Ground-state energy of a 1:2:1 mixture of parallel dipoles with Z = 3, 12 and 20 in 2 dimensions

Classical parallel dipoles of the species P, Q and R, with moments Z = 3, 12 and 20, fill a plane in the proportions 1:2:1. The pair energy is Z_i Z_j/r³. The dipoles are normal to the plane, and there is one per unit area on average. Bound E₀, the infimum of the energy per formula unit PQ₂R over all periodic arrangements, with any cell.

Bounds are rounded outwards (lower ones down, upper ones up). Gaps and other differences come from the printed bounds.

Write 1/r³ = (2/√π) ∫ √τ exp(−τr²) dτ. Each Gaussian is nonnegative and so is its transform, so it contributes at least the larger of 0 and ½[(2209/4)π/τ − 697], from the mean density and ΣZ² = 697. They cross at τ = (2209/2788)π. Integrating gives Onsager's smearing bound, E₀ ≥ (4π/3) × 697 × (2209/2788)^(3/2) ≥ 2059.

A crystal with the energy ε per particle at density 1 has ερ^(3/2) at density ρ. Coexisting crystals at equal pressure then have the mean energy ⟨ε^(2/5)⟩^(5/2), so the table gives ε^(2/5). It has the pure crystals and the best compounds tried (overall or for this composition), whose free parameters are tuned within a range.
formula | structure type | if unmixed | change | value, at most
P | triangular | – | – | 4.374208
Q | triangular | – | – | 13.260117
R | triangular | – | – | 19.953834
PR | checkerboard | 12.164021 | −0.14 | 12.028192
P₂Q | double rows (b/a = 2.58) | 7.336178 | −0.066 | 7.270650
P₂Q | centred honeycomb | 7.336178 | −0.053 | 7.283229
P₂R | double rows (b/a = 2.51) | 9.567417 | −0.15 | 9.414682
P₂R | centred honeycomb | 9.567417 | −0.13 | 9.437643
P₄Q | squares in squares | 6.151390 | −0.055 | 6.096634
P₄R | squares in squares | 7.490133 | −0.13 | 7.362659
The lowest combination with the right composition is 2 Q + PR, with E ≤ 2273.97. Here PR is p4mm with a = 1.379, P at (0, 0), R at (1/2, 1/2).

More generally, replace each pair energy by a smooth h_ij(r) that is no larger. If the matrix of Fourier transforms ĥ_ij(k) is positive semidefinite, the sum of h over all pairs and self-pairs is a sum of squares over k, so keeping k = 0 alone gives E₀ ≥ [Σ n_i n_j ĥ_ij(0)/4 − Σ n_i h_ii(0)]/2, where n = 1, 2, 1. A semidefinite program takes h_ij as a Gaussian-smoothed pair energy plus a polynomial in r² times a Gaussian, and interval arithmetic verifies it. Its dual is the relaxed optimum, a set of neighbour shells (uncertified, and counted only above 0.02 neighbours) that no crystal need have. The table has the nearest shell of the pairs with R. Gaps are relative to the size of the upper bound.
method | R around P | R around Q | R around R | lower bound | gap | seconds (per Gaussian width)
Gaussians | – | – | – | 2059 | 9.5% | –
degree 3 | 2.79 at 1.00 | 2.55 at 1.24 | – | 2262.8 | 0.49% | 0.4
degree 7 | 2.77 at 0.99 | 2.13 at 1.22 | 0.57 at 1.35 | 2270.97 | 0.13% | 0.8
degree 15 | 2.98 at 0.98 | 1.93 at 1.22 | 0.69 at 1.35 | 2271.82 | 0.095% | 1.5
degree 25 | 2.98 at 0.98 | 1.93 at 1.22 | 0.69 at 1.34 | 2271.83 | 0.094% | 4.0
So 2271.83 ≤ E₀ ≤ 2273.97. For comparison, Q has 6 Q around Q at 1.10; PR has 4 P around P at 1.38, 4 R around P at 0.98 and 4 R around R at 1.38.

Do the species mix? For one species with Z = 1 at density 1, the same method proves an energy ε of at least 4.4463725 per particle. By scaling, a fully separated state, whatever its crystals, has E ≥ 4[Σ n (Z²ε)^(2/5)/4]^(5/2) ≥ 2304.62, and the pure crystals above give E ≤ 2304.63. The combination above is lower, so mixing saves between 30.65 and 32.8 per formula unit.